Anticommutation bounds for Ising bonds with mixed axes in a field on a gyroelongated square pyramid

With Pauli matrices X, Y, Z on 9 sites, H is the sum of
3XᵢXⱼ on i–j = 1–2, 1–4, 1–9, 2–3, 2–9, 3–4, 3–9, 4–9
2ZᵢZⱼ on i–j = 5–6, 5–8, 6–7, 7–8
3YᵢYⱼ on i–j = 1–5, 1–6, 2–6, 2–7, 3–7, 3–8, 4–5, 4–8
−Zᵢ on every site
Bound its lowest eigenvalue E₀.

Bounds, including those on the stars' eigenvalues, are rounded outwards (lower ones down, upper ones up). Percentages come from the printed bounds.

The 29 terms alone give E₀ ≥ −16×3 − 4×2 − 9×1 = −65. If strings P anticommute in pairs, (Σ cP)² = Σ c². Split H into such groups, and add up their minima:
  3X₁X₂ + 3Y₂Y₇ − Z₂ ≥ −√19
  3X₁X₄ + 3Y₄Y₈ ≥ −√18
  3X₁X₉ + 3Y₁Y₅ − Z₁ ≥ −√19
  3X₂X₃ + 3Y₃Y₇ ≥ −√18
  3X₂X₉ + 3Y₂Y₆ ≥ −√18
  3X₃X₄ + 3Y₄Y₅ − Z₄ ≥ −√19
  3X₃X₉ + 3Y₃Y₈ − Z₃ ≥ −√19
  3X₄X₉ − Z₉ ≥ −√10
  2Z₅Z₆ + 3Y₁Y₆ ≥ −√13
  the 7 terms left, one by one, ≥ −10
So E₀ ≥ −4×√19 − 3×√18 − √10 − √13 − 3×2 − 4×1 ≥ −46.932.

Halving some terms between two groups does better:
  3X₁X₂ + 1.5Y₂Y₆ − 0.5Z₂ ≥ −√11.5
  3X₁X₄ + 1.5Y₁Y₆ − 0.5Z₁ ≥ −√11.5
  3X₁X₉ + 1.5Y₁Y₅ − 0.5Z₁ ≥ −√11.5
  3X₂X₃ + 1.5Y₃Y₇ − 0.5Z₃ ≥ −√11.5
  1.5X₂X₉ + 1.5Y₂Y₇ − 0.5Z₂ ≥ −√4.75
  1.5X₂X₉ − Z₉ ≥ −√3.25
  3X₃X₄ + 1.5Y₄Y₈ − 0.5Z₄ ≥ −√11.5
  3X₃X₉ + 1.5Y₃Y₈ − 0.5Z₃ ≥ −√11.5
  3X₄X₉ + 1.5Y₄Y₅ − 0.5Z₄ ≥ −√11.5
  2Z₅Z₆ + 1.5Y₄Y₅ ≥ −2.5
  2Z₅Z₈ + 1.5Y₄Y₈ ≥ −2.5
  2Z₆Z₇ + 1.5Y₁Y₆ ≥ −2.5
  2Z₇Z₈ + 1.5Y₃Y₇ ≥ −2.5
  1.5Y₁Y₅ − Z₅ ≥ −√3.25
  1.5Y₂Y₆ − Z₆ ≥ −√3.25
  1.5Y₂Y₇ − Z₇ ≥ −√3.25
  1.5Y₃Y₈ − Z₈ ≥ −√3.25
So E₀ ≥ −7×√11.5 − √4.75 − 5×√3.25 − 4×2.5 ≥ −44.932.

Or split H into stars, each with the field on a site and half of each of its bonds. Their lowest eigenvalues are at least −5.501 for {1,2,3,4}, −4.243 for {5,6,7,8} and −6.083 for {9}, so E₀ ≥ −45.059.

From above, take a stabilizer state with Z₉ = +1 and Y₁Y₅ = Y₁Y₆ = Y₂Y₆ = Y₂Y₇ = Y₃Y₇ = Y₃Y₈ = Y₄Y₅ = −1. Then Y₄Y₈ = Y₁Y₅·Y₁Y₆·Y₂Y₆·Y₂Y₇·Y₃Y₇·Y₃Y₈·Y₄Y₅ = −1. The other 20 terms average 0, as each anticommutes with one of these (X₁X₂ with Y₁Y₅, X₁X₄ with Y₁Y₅, X₁X₉ with Z₉, X₂X₃ with Y₂Y₆, X₂X₉ with Z₉, X₃X₄ with Y₃Y₇, X₃X₉ with Z₉, X₄X₉ with Z₉, …). So E₀ ≤ −8×3 − 1 = −25.

Diagonalization certifies −29.37160 ≤ E₀ ≤ −29.37159. Relative to that upper bound, the groups are 53% off, the stars 53% and the stabilizer state 15%. A moment bound minimizes ⟨H⟩ requiring only ⟨O†O⟩ ≥ 0, for O in the span of 1 and:
  the 27 single Paulis (27 moments after symmetry): E₀ ≥ −45.810, 56% off
  the 29 terms, knowing only which anticommute (Lovász): E₀ ≥ −44.119, 50% off
  the terms, with their true products (57 moments): E₀ ≥ −33.888, 15% off
  + all strings on a site or bond (426 moments, 0.9 s): E₀ ≥ −30.075, 2.4% off
  + products of touching terms (554 moments, 2 s): E₀ ≥ −29.576, 0.70% off
  + products of any two terms (1356 moments, 41 s): E₀ ≥ −29.3718, <0.001% off

Uncertified means of each type of term:
term | Lovász | last relaxation | a ground state
XX | −0.812 | −0.235 | −0.235
ZZ | −0.824 | −0.309 | −0.309
YY | −0.566 | −0.805 | −0.805
Z | 0.495 | 0.215 | 0.215